Completing the square for an oscillator with a non-polynomial term in three dimensions

(a) A particle in three dimensions has H = −∇² + V with V = 2r² + 2/√(1 + r²) (ħ²/2m = 1). E₀ is its lowest energy with angular momentum ℓ = 3. Bound E₀ from below by factorizing H, and from above by a trial state.
(b) As in (a), with V = 2r² + 4/√(1 + r²).
(c) As in (a), with V = 2r² + 6/√(1 + r²).

Bounds are rounded outwards (lower ones down, upper ones up). Gaps, and the percentages by which bounds miss, come from the rounded numbers as printed.

(a) Writing ψ = r³Yf(r), with Y a spherical harmonic, makes f a radial function in 9 dimensions, with ∇²f = f″ + 8f′/r and weight r⁸. Put y = 1/√(1 + r²) ∈ (0, 1], so that y′ = −ry³, r² = 1/y² − 1 and V = 2/y² − 2 + 2y.

For real W(r), integrating ‖f′ + Wf‖² by parts gives H = A†A + U, with A = d/dr + W and U = V + div W − W², where div W = W′ + 8W/r. As A†A ≥ 0, E₀ ≥ inf U, and a number lies under U if the difference can be written with no negative term.

With W = ar, U = (2 − a²)/y² + a² + 9a − 2 + 2y, and inf U is largest near a = 1.37. For W = 41r/30,
  div W = 123/10 and W² = 1681/(900y²) − 1681/900
  U = 119/(900y²) + 10951/900 + 2y
  y²(U − 2739/200) = 119/900 − 2749y²/1800 + 2y³ = (y − 1/2)²(19/675 + 2y) + (2401/5400)(y − 26/49)² ≥ 0
so E₀ ≥ 2739/200 > 13.69.

Upper bound. The mean energy of any trial state is at least E₀. Take f = φ = y^(13/2), so that f′/φ = −13ry²/2. Averaging over the normalized φ², ⟨yⁿ⁺²⟩/⟨yⁿ⟩ = (n + 4)/(n + 13) and ⟨y⟩ = 693π/4096 (a ratio of beta functions), so ⟨1/y²⟩ = 11/2, ⟨y⟩ = 693π/4096, ⟨y²⟩ = 4/13 and ⟨y⁴⟩ = 8/65. Then
  kinetic = ⟨169y²/4 − 169y⁴/4⟩ = 13 − 26/5 = 39/5
  potential = ⟨2/y² − 2 + 2y⟩ = 11 − 2 + 693π/2048 = 9 + 693π/2048
and E₀ ≤ 39/5 + 9 + 693π/2048 = 84/5 + 693π/2048 < 17.87.

So 13.69 ≤ E₀ ≤ 17.87, a gap of 36% of the height above the bottom of the well (11.7). Numerically (uncertified) E₀ ≈ 13.747. On the same scale the lower bound misses it by 0.49%, and the upper by 35%. In the numerical state, ⟨A†A⟩ makes up 1% of E₀ − 2739/200 and ⟨U − 2739/200⟩ the other 99%.

(b) Put y = 1/√(1 + r²) ∈ (0, 1], so that y′ = −ry³, r² = 1/y² − 1 and V = 2/y² − 2 + 4y.

With W = ar, U = (2 − a²)/y² + a² + 9a − 2 + 4y, and inf U is largest near a = 1.33. For W = 4r/3,
  div W = 12 and W² = 16/(9y²) − 16/9
  U = 2/(9y²) + 106/9 + 4y
  y²(U − 293/20) = 2/9 − 517y²/180 + 4y³ = 4y(y − 1/2)² + (9/8)(y − 4/9)² + y²/360 ≥ 0
so E₀ ≥ 293/20 = 14.65.

Upper bound. Take f = φ = y^(13/2), so that f′/φ = −13ry²/2. Averaging over the normalized φ², ⟨yⁿ⁺²⟩/⟨yⁿ⟩ = (n + 4)/(n + 13) and ⟨y⟩ = 693π/4096 (a ratio of beta functions), so ⟨1/y²⟩ = 11/2, ⟨y⟩ = 693π/4096, ⟨y²⟩ = 4/13 and ⟨y⁴⟩ = 8/65. Then
  kinetic = ⟨169y²/4 − 169y⁴/4⟩ = 13 − 26/5 = 39/5
  potential = ⟨2/y² − 2 + 4y⟩ = 11 − 2 + 693π/1024 = 9 + 693π/1024
and E₀ ≤ 39/5 + 9 + 693π/1024 = 84/5 + 693π/1024 < 18.93.

So 14.65 ≤ E₀ ≤ 18.93, a gap of 40% of the height above the bottom of the well (10.8). Numerically (uncertified) E₀ ≈ 14.755. On the same scale the lower bound misses it by 0.97%, and the upper by 39%. In the numerical state, ⟨A†A⟩ makes up 1% of E₀ − 293/20 and ⟨U − 293/20⟩ the other 99%.

(c) Put y = 1/√(1 + r²) ∈ (0, 1], so that y′ = −ry³, r² = 1/y² − 1 and V = 2/y² − 2 + 6y.

With W = ar, U = (2 − a²)/y² + a² + 9a − 2 + 6y, and inf U is largest near a = 1.30. For W = 21r/16,
  div W = 189/16 and W² = 441/(256y²) − 441/256
  U = 71/(256y²) + 2953/256 + 6y
  y²(U − 19949/1280) = 71/256 − 81y²/20 + 6y³ = (y − 9/20)²(27/20 + 6y) + 127/32000 ≥ 0
so E₀ ≥ 19949/1280 > 15.58.

Upper bound. Take f = φ = y^(13/2), so that f′/φ = −13ry²/2. Averaging over the normalized φ², ⟨yⁿ⁺²⟩/⟨yⁿ⟩ = (n + 4)/(n + 13) and ⟨y⟩ = 693π/4096 (a ratio of beta functions), so ⟨1/y²⟩ = 11/2, ⟨y⟩ = 693π/4096, ⟨y²⟩ = 4/13 and ⟨y⁴⟩ = 8/65. Then
  kinetic = ⟨169y²/4 − 169y⁴/4⟩ = 13 − 26/5 = 39/5
  potential = ⟨2/y² − 2 + 6y⟩ = 11 − 2 + 2079π/2048 = 9 + 2079π/2048
and E₀ ≤ 39/5 + 9 + 2079π/2048 < 19.99.

So 15.58 ≤ E₀ ≤ 19.99, a gap of 45% of the height above the bottom of the well (9.89). Numerically (uncertified) E₀ ≈ 15.752. On the same scale the lower bound misses it by 1.7%, and the upper by 43%. In the numerical state, ⟨A†A⟩ makes up 2% of E₀ − 19949/1280 and ⟨U − 19949/1280⟩ the other 98%.